Bosons with three-body repulsion on the square lattice at filling 1/2

Each site of the infinite square lattice holds any number of bosons, n = b†b. A site has 4 neighbours.
H = −Σ_⟨ij⟩ K_ij + Σ u_i, with K_ij = b_i†b_j + h.c. and u = −8n(n − 1) + 10n(n − 1)(n − 2).
Bound e, the lowest energy per site at mean density ⟨n⟩ = 1/2.

Bounds and percentage ranges are rounded outwards (lower ends down, upper ends up). Gaps and other percentages come from the printed numbers.

Anderson's bound writes H as a sum of overlapping cluster Hamiltonians h, each at least its lowest level. A chemical potential handles the density: replacing u by v = u + 9.66n shifts e by 4.83. Each h conserves N = Σ n, so small N can be diagonalized (levels at or near the minimum are rounded down, to certified floors). For the tail of large N, h is bounded by a sum of one-site floors, since ±K_ij ≤ n_i + n_j.
A bond has h = −K₁₂ + ¼(v₁ + v₂). On |1, 1⟩, |2, 0⟩ (symmetrized) it is [4.83, −2; −2, 0.83]. For N = 0…4 the lowest levels are 0, 1.415, 0.002, 0.923, 0.653. For whole n the floor is 2.5n³ − 9.5n² + 8.415n ≥ 8n − 17.17 on each end, so h ≥ 8N − 34.34, which is at least 5.66 from N = 5 on. So e ≥ −4.83 + 2 × 0 ≥ −4.830.

For the star of bonds around a site, let h be 0.59u + 5.06n at the centre, plus the mean of 0.41u + 3.81n − 2K over its 4 neighbours. For N = 0…7 the lowest levels are 0, 0.722, 0.029, 0.365, −0.0022, 0.206, −0.0022, 0.205, and none is below 0.107 from there to N = 11. For whole n the floor is 5.9n³ − 22.42n² + 19.58n ≥ 3.4n − 10.12 on the centre and 1.025n³ − 3.895n² + 3.3225n ≥ 3.4n − 7.6125 on each of 4 tips, so h ≥ 3.4N − 40.57, which is at least 0.23 from N = 12 on. The stars add up to H with u replaced by u + 8.87n, so e ≥ −4.435 − 0.0022 ≥ −4.438.

Trial states bound e from above. The best Gutzwiller product of one-site states that was found without phase separation has probabilities P(0), P(1), … ≈ 0.707, 0.088, 0.204, 0.001, <0.001, … with |⟨b⟩| = 0.47. From its unrounded amplitudes, on-site energy −3.242 and hopping −0.88 give e ≤ −4.122. Products of clusters of 2 sites, holding 1/4 of the bonds, give −4.145. Those of 4 sites, holding 1/2 of the bonds, give −4.174. Gathering everything into a cluster product of density 1, with the rest empty, gives 1/2 × (−8.570), or e ≤ −4.285.

In the table, a cluster's bonds first have equal weights within a class, each with its share of its ends. Then each u, n and bond gets its own weight. The chemical potential is optimized for every entry. Sectors up to the listed N are certified one by one, on symmetric states, which hold the lowest level by Perron–Frobenius. A double star is a bond and every bond that touches it. Gaps from the reweighted bounds to −4.285 are relative to T = 1.09, the size of the hopping energy in the phase-separated state.
clusters | sites | N ≤ | states in the largest sector | e ≥ (equal) | e ≥ (reweighted) | gap | seconds
bonds | 2 | 24 | 13 | −4.829 | −4.829 | 50% | 0.06
4-rings | 4 | 10 | 47 | −4.509 | −4.509 | 21% | 0.04
stars | 5 | 13 | 194 | −4.451 | −4.436 | 14% | 0.3
two 4-rings on one bond | 6 | 15 | 3936 | −4.437 | −4.422 | 13% | 2
double stars | 8 | 24 | 71785 | −4.415 | −4.387 | 9.4% | 120

Once averaged over the lattice's symmetries, a state has the same ⟨n⟩, ⟨u⟩ and ⟨K⟩ throughout each class, and reweighting exploits that. The optimum of the equally weighted double stars has these uncertified averages:
part | averages | its best share of the class's u or K
α: 2 sites of degree 4 | ⟨n⟩ = 0.43, ⟨u⟩ = −2.83 | 0.70
β: 6 sites of degree 1 | ⟨n⟩ = 0.59, ⟨u⟩ = −4.21 | 0.30
1 bond α–α | ⟨K⟩ = 0.36 | 0.28
6 bonds α–β | ⟨K⟩ = 0.52 | 0.72
After reweighting, ⟨u⟩ = −3.35 on sites and ⟨K⟩ = 0.52 on bonds. Leaving the weights of n, of u or of the bonds unoptimized gives −4.402, −4.403 or −4.404. With all weights free, also making equivalent sites agree on every P(n) up to n = 4 gives −4.386. At the reweighted optimum (−4.387) the 8-site cluster has N = 0, 8 and 10 with weights 0.53, 0.34 and 0.13. Thus −4.386 ≤ e ≤ −4.285, and the Gutzwiller bound is too high by 14% to 25% of T.

With the hopping scaled by s, using reweighted two 4-rings on one bond:
s | e ≥ | Gutzwiller e ≤ | its largest |⟨b⟩|
1/4 | −4.022 | −3.999 | 0
1/2 | −4.088 | −3.999 | 0
3/4 | −4.212 | −3.999 | 0
5/4 | −4.720 | −4.399 | 0.57
3/2 | −5.080 | −4.753 | 0.62
2 | −5.899 | −5.570 | 0.66
As e is concave in s, the true hopping energy at s = 1 is at least (−5.08 + 4.285)/0.5 = −1.59 and at most (−4.285 + 4.088)/0.5 = −0.394.